Energy bounds for the spin-½ XX–Ising chain with bonds from the substitution A → AB, B → BABA

An infinite chain has spins Sₙ of length ½ (ħ = 1). A bond of type A adds SˣₙSˣₙ₊₁ + SʸₙSʸₙ₊₁ to H, and one of type B adds 0.75 SᶻₙSᶻₙ₊₁. The letters are those of the infinite word that A → AB, B → BABA generates. Bound the ground-state energy per site, e.

Bounds are rounded outwards (lower ones down, upper ones up). Gaps come from the printed bounds.

The word begins ABBABABABAABBABAABBABAAB. The letter counts transform by [[1, 2], [1, 2]], with leading eigenvalue 3, so A and B have frequencies 1/2 and 1/2. Counting longer words in the substituted ones gives theirs likewise. Share each term equally among the windows of three spins that hold it. H is the sum of the windows' operators, so e is at least the mean of their lowest levels.

bonds | frequency | operator | lowest level
AA | 1/8 | 0.5 (Sˣ₁Sˣ₂ + Sʸ₁Sʸ₂) + 0.5 (Sˣ₂Sˣ₃ + Sʸ₂Sʸ₃) | −√2/4 ≈ −0.3536
AB | 3/8 | 0.5 (Sˣ₁Sˣ₂ + Sʸ₁Sʸ₂) + 0.375 Sᶻ₂Sᶻ₃ | −√73/32 ≈ −0.2670
BA | 3/8 | 0.375 Sᶻ₁Sᶻ₂ + 0.5 (Sˣ₂Sˣ₃ + Sʸ₂Sʸ₃) | −√73/32 ≈ −0.2670
BB | 1/8 | 0.375 Sᶻ₁Sᶻ₂ + 0.375 Sᶻ₂Sᶻ₃ | −0.1875

So e ≥ −0.2679.

On four spins equal shares give −0.2659. Shares may depend on the word, if they still add up along the chain. These optimized and rounded ones do better:

bonds | frequency | operator | lowest level
AAB | 1/8 | 0.25 (Sˣ₁Sˣ₂ + Sʸ₁Sʸ₂) + 0.5 (Sˣ₂Sˣ₃ + Sʸ₂Sʸ₃) + 0.25 Sᶻ₃Sᶻ₄ | −0.3004
ABA | 1/4 | 0.25 (Sˣ₁Sˣ₂ + Sʸ₁Sʸ₂) + 0.25 Sᶻ₂Sᶻ₃ + 0.25 (Sˣ₃Sˣ₄ + Sʸ₃Sʸ₄) | −√17/16 ≈ −0.2577
ABB | 1/8 | 0.25 (Sˣ₁Sˣ₂ + Sʸ₁Sʸ₂) + 0.5 Sᶻ₂Sᶻ₃ | −√2/8 ≈ −0.1768
BAA | 1/8 | 0.25 Sᶻ₁Sᶻ₂ + 0.5 (Sˣ₂Sˣ₃ + Sʸ₂Sʸ₃) + 0.25 (Sˣ₃Sˣ₄ + Sʸ₃Sʸ₄) | −0.3004
BAB | 1/4 | 0.25 Sᶻ₁Sᶻ₂ + 0.5 (Sˣ₂Sˣ₃ + Sʸ₂Sʸ₃) + 0.25 Sᶻ₃Sᶻ₄ | −√5/8 ≈ −0.2795
BBA | 1/8 | 0.5 Sᶻ₂Sᶻ₃ + 0.25 (Sˣ₃Sˣ₄ + Sʸ₃Sʸ₄) | −√2/8 ≈ −0.1768

So e ≥ −0.2536.

On five spins equal shares give −0.2561. These optimized and rounded ones do better:

bonds | frequency | operator | lowest level
AABA | 1/24 | 0.3 (Sˣ₁Sˣ₂ + Sʸ₁Sʸ₂) + 0.5 (Sˣ₂Sˣ₃ + Sʸ₂Sʸ₃) + 0.3 Sᶻ₃Sᶻ₄ + 0.05 (Sˣ₄Sˣ₅ + Sʸ₄Sʸ₅) | −0.3342
AABB | 1/12 | 0.3 (Sˣ₁Sˣ₂ + Sʸ₁Sʸ₂) + 0.6 (Sˣ₂Sˣ₃ + Sʸ₂Sʸ₃) + 0.75 Sᶻ₃Sᶻ₄ | −0.4276
ABAA | 1/8 | 0.1 (Sˣ₁Sˣ₂ + Sʸ₁Sʸ₂) + 0.45 Sᶻ₂Sᶻ₃ + 0.65 (Sˣ₃Sˣ₄ + Sʸ₃Sʸ₄) + 0.4 (Sˣ₄Sˣ₅ + Sʸ₄Sʸ₅) | −0.4578
ABAB | 1/8 | 0.1 (Sˣ₁Sˣ₂ + Sʸ₁Sʸ₂) + 0.25 Sᶻ₂Sᶻ₃ + 0.45 (Sˣ₃Sˣ₄ + Sʸ₃Sʸ₄) + 0.1 Sᶻ₄Sᶻ₅ | −0.2837
ABBA | 1/8 | 0.3 Sᶻ₃Sᶻ₄ + 0.25 (Sˣ₄Sˣ₅ + Sʸ₄Sʸ₅) | −√34/40 ≈ −0.1458
BAAB | 1/8 | 0 | 0
BABA | 5/24 | 0.2 Sᶻ₁Sᶻ₂ + 0.4 (Sˣ₂Sˣ₃ + Sʸ₂Sʸ₃) + 0.2 Sᶻ₃Sᶻ₄ + 0.05 (Sˣ₄Sˣ₅ + Sʸ₄Sʸ₅) | −0.2389
BABB | 1/24 | 0.2 Sᶻ₁Sᶻ₂ + 0.5 (Sˣ₂Sˣ₃ + Sʸ₂Sʸ₃) + 0.65 Sᶻ₃Sᶻ₄ | −√689/80 ≈ −0.3281
BBAB | 1/8 | 0.25 Sᶻ₂Sᶻ₃ + 0.25 (Sˣ₃Sˣ₄ + Sʸ₃Sʸ₄) + 0.1 Sᶻ₄Sᶻ₅ | −√149/80 ≈ −0.1526

So e ≥ −0.2430.

From above, cut the chain into blocks in symmetrized ground states, so that cut bonds average to zero. For example, open blocks have ground energies −0.500 for A, −0.188 for B, −0.826 for AAB, −1.017 for ABA, −0.722 for ABB and −0.625 for BAB. Optimized cuts give e ≤ −0.203 for blocks of up to 2 spins, −0.225 for 4, −0.2310 for 6, −0.2323 for 8, −0.2332 for 10, −0.2342 for 12 and −0.2350 for 14. With up to six, the main blocks are AABBA (42% of the spins), ABABA (25%) and AABAB (25%). After 6 substitutions A and B become blocks of 486 and 972 spins that tile the chain with the frequencies of A and B. On them, matrix-product states of bond dimension 16 have energies of at most −115.20 and −230.80, so the mean energy over the mean length gives e ≤ −0.2373.

In the optimized lower bounds below, each window may pass to the next any operator on their common spins, which can beat the shares printed above. A gap is the distance to −0.2373, as a fraction of |e| ≈ 0.2373.

spins | words | equal shares | gap | optimized | gap | time
3 | 4 | −0.2679 | 13% | −0.2679 | 13% | 0.1 s
4 | 6 | −0.2659 | 12% | −0.249 | 4.9% | 0.3 s
5 | 9 | −0.2561 | 7.9% | −0.2409 | 1.5% | 0.8 s
6 | 12 | −0.2533 | 6.7% | −0.2387 | 0.59% | 2 s

Hence −0.2387 ≤ e ≤ −0.2373. The lower bound comes from the optimized windows of six spins in this table, by a separate certificate that is not printed.